Linear HHeH³⁺ along a magnetic field of 1.2e9 T

Nuclei of charges 1, 2 and 1 are fixed on the z axis at −0.1, 0 and 0.1, at distances r₁, r₂ and r₃ from the electron. In atomic units the nonrelativistic electron has H = ½(p + A)² − 2500 − 1/r₁ − 2/r₂ − 1/r₃, with A = 2500(−y, x, 0), so B = 5000, and the lowest Landau level is at 0. In the 3D continuum, enclose E, the second level with L_z = −1.

Bounds, including those on constants and percentages, are rounded outwards (lower ones down, upper ones up), as are the least and greatest depths. Gaps and percentages come from the printed numbers.

The Landau level n costs 5000n. Let Vₙ(z) be the attraction's element between levels 0 and n. A unit charge at the origin has V₀ = 50·[(1 − 2ζ²)g + 2ζ]/2, with ζ = 50·|z| and g = √π exp(ζ²) erfc ζ. That peaks at ½√(2500π) ≤ 44.4, where (Vₙ/V₀)² = 1/8, 3/64 and 25/1024 for n = 1, 2, 3, and falls as 1/|z| − 0.0004/|z|³. On n ≥ 1, a computed matrix norm gives 1/r ≤ 0.73n√B, so the attraction uses at most 4·0.73/√5000 ≤ 0.042 of those levels' cost. Completing the square on them puts E between the second levels of the 1D wells V₀ (of all the nuclei) and
  W = V₀ + Y/0.958,  Y = Σ Vₙχₙ over all n ≥ 1.
Freezing z gives χₙ = Vₙ/(5000n), and Schur's test allows the smoothed χₙ = (5000n + ½p_z²)⁻¹Vₙ. The table's Y is summed from unrounded Vₙ.
z | axial attraction | V₀ | V₁ | V₂ | frozen Y | smoothed Y
0 | ∞ | 108 | 31.8 | 19 | 0.27 | 0.20
0.05 | 66.7 | 59.3 | 4.07 | 0.67 | 0.0034 | 0.0043
0.1 | ∞ | 68.5 | 16.2 | 9.6 | 0.069 | 0.051
0.1075 | 157 | 63.4 | 12.8 | 6.7 | 0.039 | 0.034
0.115 | 88.7 | 56.2 | 8.55 | 3.6 | 0.016 | 0.017
0.13 | 53.1 | 44.5 | 3.77 | 1.0 | 0.0030 | 0.0036
0.16 | 33.0 | 31.3 | 1.03 | 0.12 | 2.1e-4 | 2.6e-4
0.25 | 17.5 | 17.4 | 0.119 | 0.0028 | 2.8e-6 | 3.0e-6
0.7 | 5.77 | 5.77 | 0.00350 | 5.7e-6 | 2.4e-9 | 2.5e-9

The nodes of u″ = −q²u, q² = 2(depth + ε), count the levels below ε. Take ε = −15.3 with the frozen W's greatest depth in each step, and ε = −7.1 with V₀'s least. Start from u(0) = 0, by symmetry, and carry q and u′/u unrounded.
z | greatest | q | final u′/u | least | q | final u′/u
0 to 0.07 | 109 | 13.7 | 9.62 | 57 | 9.99 | 11.9
0.07 to 0.1 | 68.8 | 10.3 | 4.85 | 57.5 | 10.0 | 6.40
0.1 to 0.12 | 68.7 | 10.3 | 2.45 | 51.7 | 9.44 | 4.07
0.12 to 0.14 | 51.9 | 8.56 | 0.923 | 38.8 | 7.96 | 2.58
0.14 to 0.16 | 39 | 6.88 | −0.0308 | 31.2 | 6.94 | 1.53
0.16 to 0.19 | 31.4 | 5.67 | −1.01 | 24.4 | 5.88 | 0.461
0.19 to 0.24 | 24.5 | 4.29 | −2.05 | 18.1 | 4.69 | −0.645
0.24 to 0.29 | 18.3 | 2.45 | −2.62 | 14.6 | 3.87 | −1.45
0.29 to 0.37 | 14.7 | 1.10i | −3.19 | 11.1 | 2.83 | −2.38
0.37 to 0.5 | 11.3 | 2.83i | −3.63 | 8.15 | 1.45 | −3.88
Beyond 0.5 the depths 8.18 and 0 add a node if u′/u < −3.77 and −3.77. With 0 and 1 nodes in z > 0, −15.3 ≤ E ≤ −7.1.

With fine steps, and χ₁ to χ_N smoothed and used in the trial f(z)(|0⟩ + Σχₙ|n⟩):
N | lower | upper | gap/binding | seconds
0 | −10.5053 | −10.5010 | 0.041% | 0.6
1 | −10.5051 | −10.5032 | 0.018% | 0.6
3 | −10.5050 | −10.5035 | 0.014% | 0.6
10 | −10.5050 | −10.5035 | 0.014% | 0.6
40 | −10.5050 | −10.5035 | 0.014% | 0.6
Relative gaps use the electron's binding energy at the best upper bound, 10.5035, or about 286 eV. The adiabatic approximation, which keeps V₀ alone, has its level between −10.5022 and −10.5010. So the fine steps account for a gap of at most 0.012%, and that approximation misses between 0.012% and 0.039% of the binding.

The adiabatic state has ⟨V₀⟩ ≈ 22.1 and √⟨z²⟩ ≈ 0.355 (uncertified), and rms distance from the axis √(4/5000) ≈ 0.0283.

At spacing R the nuclei repel with (9/2)/R:
R | E from | to | total from | to
0.025 | −7.732 | −7.730 | 172.268 | 172.270
0.05 | −8.321 | −8.319 | 81.679 | 81.681
0.075 | −9.289 | −9.287 | 50.711 | 50.713
0.1 | −10.505 | −10.503 | 34.495 | 34.497
0.15 | −12.858 | −12.856 | 17.142 | 17.144
0.2 | −14.368 | −14.365 | 8.132 | 8.135
0.4 | −14.829 | −14.827 | −3.579 | −3.577
These points don't bracket a minimum. A lone He⁺ with L_z = −1 has its lowest level between −24.152 and −24.149, below every total here.